Cutting planes from counting electrons and coupling spins: one empty orbital and two lone pairs of ozone with its O1–O2 and O2–O3 bonds stretched to 3.25 Å

Ozone (O₃, SMILES O=[O+][O-], with its heavy atoms numbered from the left), with its O1–O2 and O2–O3 bonds stretched from 1.24 to 3.25 Å. We keep 4 electrons in 5 localized RHF/def2-SVP orbitals, and freeze the other 20. Filled in the mean field: 1 = s(O3), 2 = p(O3). Empty: 3 = p′(O3), 4 = outer p(O3), 5 = outer s(O3). Outer orbitals lie beyond the valence shells.

H = Σ h_pq E_pq + ½ Σ (pq|rs)(E_pq E_rs − δ_qr E_ps), where E_pq = a_p†a_q + b_p†b_q, and a and b annihilate up and down electrons. Our bounds are for this finite model, defined by these rounded integrals, with h_pq = h_qp, (pq|rs) = (qp|rs) = (rs|pq) and all others zero. All energies are in millihartree.
h11 = −3397, h22 = −2761, h33 = −2755, h44 = −1227, h55 = −1155, h15 = 457, h24 = 578, h35 = 1
(11|11) = 790, (11|22) = 768, (11|33) = 766, (11|44) = 626, (11|55) = 603, (22|22) = 805, (22|33) = 723, (22|44) = 655, (22|55) = 600, (33|33) = 802, (33|44) = 600, (33|55) = 587, (44|44) = 577, (44|55) = 521, (55|55) = 507
(12|12) = 157, (13|13) = 155, (14|14) = 40, (15|15) = 96, (23|23) = 40, (24|24) = 156, (25|25) = 57, (34|34) = 17, (35|35) = 36, (45|45) = 97
(11|15) = −167, (11|24) = −203, (22|15) = −175, (22|24) = −216, (33|13) = −1, (33|15) = −153, (33|24) = −191, (44|15) = −121, (44|24) = −149, (55|15) = −95, (55|24) = −122
(12|14) = −44, (12|25) = −59, (12|45) = 110, (13|35) = −13, (14|25) = 47, (14|45) = −21, (15|24) = 112, (23|34) = −12, (25|45) = −29

How far can a lower bound on the energy E of the lowest singlet be raised by linear inequalities that can be derived by hand, with no new matrix conditions? The variational 2-RDM (two-electron reduced density matrix) lower bound, or bootstrap, is a semidefinite program. Its unknowns are the one- and two-body moments (expectation values), and it minimizes ⟨H⟩ under conditions that the true state meets. The moments that it finds, the minimizer, need not be those of any state. They can be taken real, and averaged over spin rotations and the changes of orbitals' signs that leave H unchanged. We start with the sum rules ⟨N⟩ = 4, ⟨E_pq N⟩ = 4⟨E_pq⟩ and ⟨S²⟩ = 0, and with ⟨O†O⟩ ≥ 0 for every O that removes two electrons (the P condition), adds two (Q) or moves one (G). At each step we try several further conditions, and keep the cheapest that gains at least half as much as the best.

For orbital 1, say, n1 = E11, m1 = 2 − n1, S1 is its spin, and z1, s1 and d1 project on zero, single and double occupation. A configuration lists the number of electrons in each orbital. The upper bound comes from a trial state, here the lowest singlet eigenvector, at −8017.210. Its main configurations, with their weights rounded down, are 22000 75.0%, 20200 24.2%, 11011 0.26%, 20020 0.24%, 02200 0.17%, 02002 0.04%. Numbers are computed in floating point unless they are called proved. Proved bounds are rounded outwards. Unproved energies and gains can be off by 1 in their last digit, as we round them so that they add up. Working uses the printed numbers, an expectation value given without working uses the unrounded moments, and a 0 may be a small number rounded.

Step 1. P, Q and G give −8020.730, which leaves a gap of 3.520. We show a few of the moments, rounded, in units of 10⁻⁴. We mostly pick ones that differ a lot from the trial state's, or that a test below depends on.
moment | meaning | trial state | minimizer
d3 | p′(O3) doubly occupied | 2442 | 2525
m1 | holes in s(O3) | 80 | 83
m2 | holes in p(O3) | 4927 | 6338
z1 | s(O3) empty | 27 | 39
S2·S3 | spin correlation of p(O3) and p′(O3) | 0 | −929
E21² | a pair from s(O3) to p(O3) | 425 | 248
E51E42 | electrons from s(O3) to outer s(O3) and from p(O3) to outer p(O3) | −770 | −873
Against the trial state, the minimizer changes the terms of H that move no electrons by −1.99. Among the others, it saves most on moving two electrons from s(O3) and p(O3) to outer p(O3) and outer s(O3) (−2.97), then a pair from s(O3) to p(O3) (−2.78), then an electron from s(O3) to outer s(O3) (−2.02).

To find the numbered tests, we scan thousands of simple inequalities at the minimizer, and pick a few that it breaks, favouring short ones with a large estimated gain. For contrast, we sometimes add one that it meets.

(1) X = m1 − n5, or 2 less the electrons in s(O3) and outer s(O3), takes integer values, so X² ≥ X.
⟨X⟩ = ⟨m1 − n5⟩ = 83 − 63 = 20
⟨X²⟩ = ⟨m1 + n5 + 2 z1 + 2 d5 − 2 m1n5⟩ = 83 + 63 + 2(39) + 2(11) − 2(103) = 40
⟨½X(X − 1)⟩ = ½(40) − ½(20) = 10, so it holds. The trial state gives 26.8.

(2) Let T = S1 + S2 + S3, the spin of s(O3), p(O3) and p′(O3), and X = s2 − s1 − s3. If just 2 is singly occupied, X = 1 and a spin is left over, so T² ≥ ¾. Otherwise X ≤ 0. So T² ≥ ¾X.
⟨T² − ¾X⟩ = ⟨(3/2) s1 + (3/2) s3 + 2 S1·S2 + 2 S1·S3 + 2 S2·S3⟩ = (3/2)(5) + (3/2)(1224) + 2(−5) + 2(4) + 2(−929) = −16.5, which is impossible. The trial state gives 13.7. Mixing in 16.5/30.2 ≈ 55% of the trial state would repair it, so alone it can close at most that much of the gap.

(3) An odd number of electrons in outer s(O3) leaves a net spin. With Y = n5 − 1 and T = 2 S1 + S5, Y + 2Tz is odd, so its square is at least 1, and averaging over rotations gives 3Y² + 4T² ≥ 3.
⟨Y²⟩ = ⟨1 − n5 + 2 d5⟩ = 10000 − 63 + 2(11) = 9959
⟨T²⟩ = ⟨3 s1 + ¾ s5 + 4 S1·S5⟩ = 3(5) + ¾(40) + 4(−10) = 5
⟨3Y² + 4T² − 3⟩ = 3(9959) + 4(5) − 30000 = −103, which is impossible. The trial state gives 103. So alone it can close at most 103/206 ≈ 50% of the gap.

(4) The spin of s(O3) can't pair fully with p(O3) and outer s(O3) at once. They have spin j ≤ 1, and its product with a spin ½ is at least −(j + 1)/2. So S1·(S2 + S5) ≥ −s1.
⟨s1 + S1·S2 + S1·S5⟩ = 5 + (−5) + (−10) = −10, which is impossible. The trial state gives 0.1.

A condition's cost is its number of Lagrange multipliers: one for an equation or inequality, and r(r + 1)/2 for each spin block with r rows, which makes 1000 for P, Q and G. Its gain is the rise in the bound when we add it and solve again.
condition | cost | gain
(2) alone | 1 | 0.105
(3) alone | 1 | 0.248
(4) alone | 1 | 0.396
(1) for every choice of orbitals | 10 | 0.000
(3) for every choice of orbitals | 20 | 0.326
(2) for every choice of orbitals | 30 | 0.111
(4) for every choice of orbitals | 30 | 0.485
We keep (4) alone, and the gap falls to 3.124.

Step 2. The unit is now 10⁻⁵.
moment | meaning | trial state | minimizer
m2 | holes in p(O3) | 49265 | 64959
z1 | s(O3) empty | 268 | 332
S2·S3 | spin correlation of p(O3) and p′(O3) | 0 | −10747
S4·S5 | spin correlation of outer p(O3) and outer s(O3) | −130 | −184
E21² | a pair from s(O3) to p(O3) | 4253 | 2581

(5) The spin of outer p(O3) can couple to s(O3) only while that holds one electron, and S1·S4 is −¾ in a singlet and ¼ in a triplet. So S1·S4 ≤ ¼ s1.
⟨¼ s1 − S1·S4⟩ = ¼(117) − 63 ≈ −34, which is impossible. The trial state gives 0.8.

(6) An odd number of electrons in outer s(O3) leaves a net spin. With Y = n5 − 1 and T = 2 S4 + S5, Y + 2Tz is odd, so 3Y² + 4T² ≥ 3.
⟨Y²⟩ = ⟨1 − n5 + 2 d5⟩ = 100000 − 620 + 2(144) = 99668
⟨T²⟩ = ⟨3 s4 + ¾ s5 + 4 S4·S5⟩ = 3(208) + ¾(332) + 4(−184) = 137
⟨3Y² + 4T² − 3⟩ = 3(99668) + 4(137) − 300000 = −448, which is impossible. The trial state gives 1221. So alone it can close at most 448/1669 ≈ 27% of the gap.

(7) W = 2 S4·S5 + S2·S4 vanishes unless outer p(O3) has an unpaired electron. If only orbital 5 has one too, W ≥ −3/2, and if only 2 has, W ≥ −¾. If both have, W is ¾ in the quartet and −¾ ± ½√3 in the doublets. So, rounding down, W ≥ −(13/8) s4.
⟨(13/8) s4 + 2 S4·S5 + S2·S4⟩ = (13/8)(208) + 2(−184) + (−80) = −110, which is impossible. The trial state gives 45. So alone it can close at most 110/155 ≈ 71% of the gap.

condition | cost | gain
(5) alone | 1 | 0.066
(6) alone | 1 | 0.029
(7) alone | 1 | 0.105
(3) alone | 1 | 0.000
(5), (6) and (7) | 3 | 0.131
(5) for every choice of orbitals | 20 | 0.067
(6) for every choice of orbitals | 20 | 0.029
(3) for every choice of orbitals | 20 | 0.029
(7) for every choice of orbitals | 60 | 0.116
The last addition has cut the gain of (3) from 0.248 to 0.000. We keep (7) alone, and the gap falls to 3.019.

Step 3. The unit is now 10⁻⁴.
moment | meaning | trial state | minimizer
m1 | holes in s(O3) | 80 | 78
z1 | s(O3) empty | 27 | 34
m2n3 | holes in p(O3) times electrons in p′(O3) | 9695 | 11627
S2·S3 | spin correlation of p(O3) and p′(O3) | 0 | −729
E21² | a pair from s(O3) to p(O3) | 425 | 256

(8) W = S1·S5 − S1·S4 vanishes unless s(O3) has an unpaired electron. If only orbital 5 has one too, W ≥ −¾, and if only 4 has, W ≥ −¼. If both have, W is 0 in the quartet and ±½√3 in the doublets. So, rounding down, W ≥ −⅞ s1.
⟨⅞ s1 + S1·S5 − S1·S4⟩ = ⅞(9) + (−7) − 5 ≈ −4.1, which is impossible. The trial state gives 3.2. So alone it can close at most 4.1/7.3 ≈ 56% of the gap.

condition | cost | gain
(8) alone | 1 | 0.081
(5) alone | 1 | 0.026
(5) for every choice of orbitals | 20 | 0.026
(8) for every choice of orbitals | 60 | 0.081
We keep (8) alone, and the gap falls to 2.938.

In one more step we solve with 4 conditions, but the one that we would keep narrows the gap by under 1%. We stop without it.

Erdahl's T1 condition is ⟨O†O + OO†⟩ ≥ 0 for any sum O of products of three annihilators. The three-body terms cancel. T2 is like T1, but for products of a creator followed by two annihilators. T2′ extends T2 by letting each of its two squares add its own single annihilators, on any of the same orbitals, to O.
These three additions cost 3, and close 17% of the gap. Leaving out each addition in turn would lose 0.000, 0.129 and 0.081. So (4) could now be dropped. For comparison, P, Q and G would leave 1.056 with all of T1 at a cost of 875, or 0.021 with all of T2′ at a cost of 10455. On top of all of T2′, our inequalities would add next to nothing.

For the conditions that we kept, the Lagrange multipliers write H as a constant plus terms with nonnegative expectation values (a sum-of-squares certificate, too long to print). Rounding them and the trial state, checking in exact arithmetic and rounding the result outwards proves −8020.148 ≤ E ≤ −8017.209.
Evaluating the certificate in the trial state shows where the remaining gap is, rounded so as to add up: 1.009 in P, 0.558 in Q, 1.171 in G, 0.078 in (7) and 0.122 in (8). The other condition has under 0.001.